Josephson-coupled rotors on a graph of five sites and six bonds

Each site has an angle θᵢ of period 2π, with Lᵢ = −i∂/∂θᵢ and θᵢⱼ = θᵢ − θⱼ. Enclose the lowest eigenvalue E₀ of
  (a) H = L₁² + L₂² + L₃² + L₄² + L₅² − 40 cos θ₁₂ − 40 cos θ₁₃ − 8 cos θ₂₃ − 8 cos θ₂₄ − 8 cos θ₃₄ − 20 cos θ₄₅
  (b) H = 3L₁² + L₂² + L₃² + L₄² + 3L₅² − 16 cos θ₁₂ − 16 cos θ₁₃ − 16 cos θ₂₃ − 60 cos θ₂₄ − 60 cos θ₃₄ − 8 cos θ₄₅
  (c) H = 2L₁² + 2L₂² + 2L₃² + L₄² + 2L₅² − 60 cos θ₁₂ − 60 cos θ₁₃ − 60 cos θ₂₃ − 40 cos θ₂₄ − 60 cos θ₃₄ − 30 cos θ₄₅
  (d) H = 3L₁² + 3L₂² + L₃² + 3L₄² + 3L₅² − 30 cos θ₁₂ − 30 cos θ₁₃ − 8 cos θ₂₃ − 8 cos θ₂₄ − 20 cos θ₃₄ − 8 cos θ₄₅

Bounds are rounded outwards (lower ones down, upper ones up). Percentages come from the rounded numbers as printed.

(a) For positive ψ, the least value of Hψ/ψ is a lower bound (Barta). Take ln ψ = 2 cos θ₁₂ + (5/2) cos θ₁₃ + (1/2) cos θ₂₃ + (1/2) cos θ₂₄ + (1/2) cos θ₃₄ + 2 cos θ₄₅. With aᵢⱼ for its coefficients and sᵢ = Σⱼ aᵢⱼ, Lᵢ²ψ/ψ = Σⱼ aᵢⱼ cos θᵢⱼ − (Σⱼ aᵢⱼ sin θᵢⱼ)², and by Cauchy–Schwarz the square is at most sᵢΣⱼ aᵢⱼ sin²θᵢⱼ. The sites have s = 9/2, 3, 7/2, 3, 2. For H = Σ CᵢLᵢ² − Σ Jᵢⱼ cos θᵢⱼ, a bond with cosine c then contributes at least −aᵢⱼ(Cᵢsᵢ + Cⱼsⱼ)(1 − c²) − [Jᵢⱼ − aᵢⱼ(Cᵢ + Cⱼ)]c:
  1–2: −15(1 − c²) − 36c ≥ −36, at c = 1
  1–3: −20(1 − c²) − 35c ≥ −565/16, at c = 7/8
  2–3, 3–4: −(13/4)(1 − c²) − 7c ≥ −7, at c = 1
  2–4: −3(1 − c²) − 7c ≥ −7, at c = 1
  4–5: −10(1 − c²) − 16c ≥ −82/5, at c = 4/5
Adding the minima, E₀ ≥ −108.7125.

For an upper bound, take cos¹⁴(θ₁₂/2) cos¹⁴(θ₁₃/2) cos⁶(θ₂₄/2) cos⁸(θ₄₅/2). These bonds form a tree, so their angles are independent. A power n has ⟨cos θ⟩ = n/(n + 1), and adds n²/(8n − 4) to ⟨L²⟩ at each end. A bond outside the tree has the product of these means along its path, as the sines average to 0. So ⟨H⟩ = 2·(49/27) + 2·(49/27) + 2·(9/11) + 2·(16/15) − 40·(14/15) − 40·(14/15) − 8·(14/15)·(14/15) − 8·(6/7) − 8·(14/15)·(14/15)·(6/7) − 20·(8/9) ≤ −101.2148.

Hence −108.7125 ≤ E₀ ≤ −101.2148, a gap of 33% of the trial energy's height above the classical minimum (124 − 101.2148 = 22.7852).

(b) Take ln ψ = (1/2) cos θ₁₂ + cos θ₁₃ + (1/2) cos θ₂₃ + 3 cos θ₂₄ + (5/2) cos θ₃₄ + (1/2) cos θ₄₅. The sites have s = 3/2, 4, 4, 6, 1/2. The bonds give
  1–2: −(17/4)(1 − c²) − 14c ≥ −14, at c = 1
  1–3: −(17/2)(1 − c²) − 12c ≥ −433/34, at c = 12/17
  2–3: −4(1 − c²) − 15c ≥ −15, at c = 1
  2–4: −30(1 − c²) − 54c ≥ −543/10, at c = 9/10
  3–4: −25(1 − c²) − 55c ≥ −55, at c = 1
  4–5: −(15/4)(1 − c²) − 6c ≥ −123/20, at c = 4/5
Adding the minima, E₀ ≥ −157.1853.

For an upper bound, take cos⁶(θ₁₂/2) cos¹⁸(θ₂₄/2) cos¹⁸(θ₃₄/2) cos⁴(θ₄₅/2). So ⟨H⟩ = 4·(9/11) + 2·(81/35) + 2·(81/35) + 4·(4/7) − 16·(6/7) − 16·(6/7)·(18/19)·(18/19) − 16·(18/19)·(18/19) − 60·(18/19) − 60·(18/19) − 8·(4/5) ≤ −145.6516.

Hence −157.1853 ≤ E₀ ≤ −145.6516, a gap of 38% of the trial energy's height above the classical minimum (176 − 145.6516 = 30.3484).

(c) Take ln ψ = (3/2) cos θ₁₂ + (3/2) cos θ₁₃ + (3/2) cos θ₂₃ + (3/2) cos θ₂₄ + 2 cos θ₃₄ + (3/2) cos θ₄₅. The sites have s = 3, 9/2, 5, 5, 3/2. The bonds give
  1–2: −(45/2)(1 − c²) − 54c ≥ −54, at c = 1
  1–3: −24(1 − c²) − 54c ≥ −54, at c = 1
  2–3: −(57/2)(1 − c²) − 54c ≥ −2055/38, at c = 18/19
  2–4: −21(1 − c²) − (71/2)c ≥ −12097/336, at c = 71/84
  3–4: −30(1 − c²) − 54c ≥ −543/10, at c = 9/10
  4–5: −12(1 − c²) − (51/2)c ≥ −51/2, at c = 1
Adding the minima, E₀ ≥ −277.8820.

For an upper bound, take cos¹⁶(θ₁₂/2) cos¹⁶(θ₁₃/2) cos¹⁴(θ₃₄/2) cos⁸(θ₄₅/2). So ⟨H⟩ = 4·(64/31) + 4·(64/31) + 3·(49/27) + 3·(16/15) − 60·(16/17) − 60·(16/17) − 60·(16/17)·(16/17) − 40·(16/17)·(16/17)·(14/15) − 60·(14/15) − 30·(8/9) ≤ −256.6664.

Hence −277.8820 ≤ E₀ ≤ −256.6664, a gap of 40% of the trial energy's height above the classical minimum (310 − 256.6664 = 53.3336).

(d) Take ln ψ = cos θ₁₂ + (3/2) cos θ₁₃ + (1/2) cos θ₂₃ + (1/2) cos θ₂₄ + cos θ₃₄ + (1/2) cos θ₄₅. The sites have s = 5/2, 2, 3, 2, 1/2. The bonds give
  1–2: −(27/2)(1 − c²) − 24c ≥ −145/6, at c = 8/9
  1–3: −(63/4)(1 − c²) − 24c ≥ −697/28, at c = 16/21
  2–3: −(9/2)(1 − c²) − 6c ≥ −13/2, at c = 2/3
  2–4: −6(1 − c²) − 5c ≥ −169/24, at c = 5/12
  3–4: −9(1 − c²) − 16c ≥ −145/9, at c = 8/9
  4–5: −(15/4)(1 − c²) − 5c ≥ −65/12, at c = 2/3
Adding the minima, E₀ ≥ −84.1290.

For an upper bound, take cos⁶(θ₁₂/2) cos⁸(θ₁₃/2) cos⁶(θ₃₄/2) cos²(θ₄₅/2). So ⟨H⟩ = 6·(9/11) + 4·(16/15) + 4·(9/11) + 6·(1/3) − 30·(6/7) − 30·(8/9) − 8·(6/7)·(8/9) − 8·(6/7)·(8/9)·(6/7) − 20·(6/7) − 8·(2/3) ≤ −71.7283.

Hence −84.1290 ≤ E₀ ≤ −71.7283, a gap of 38% of the trial energy's height above the classical minimum (104 − 71.7283 = 32.2717).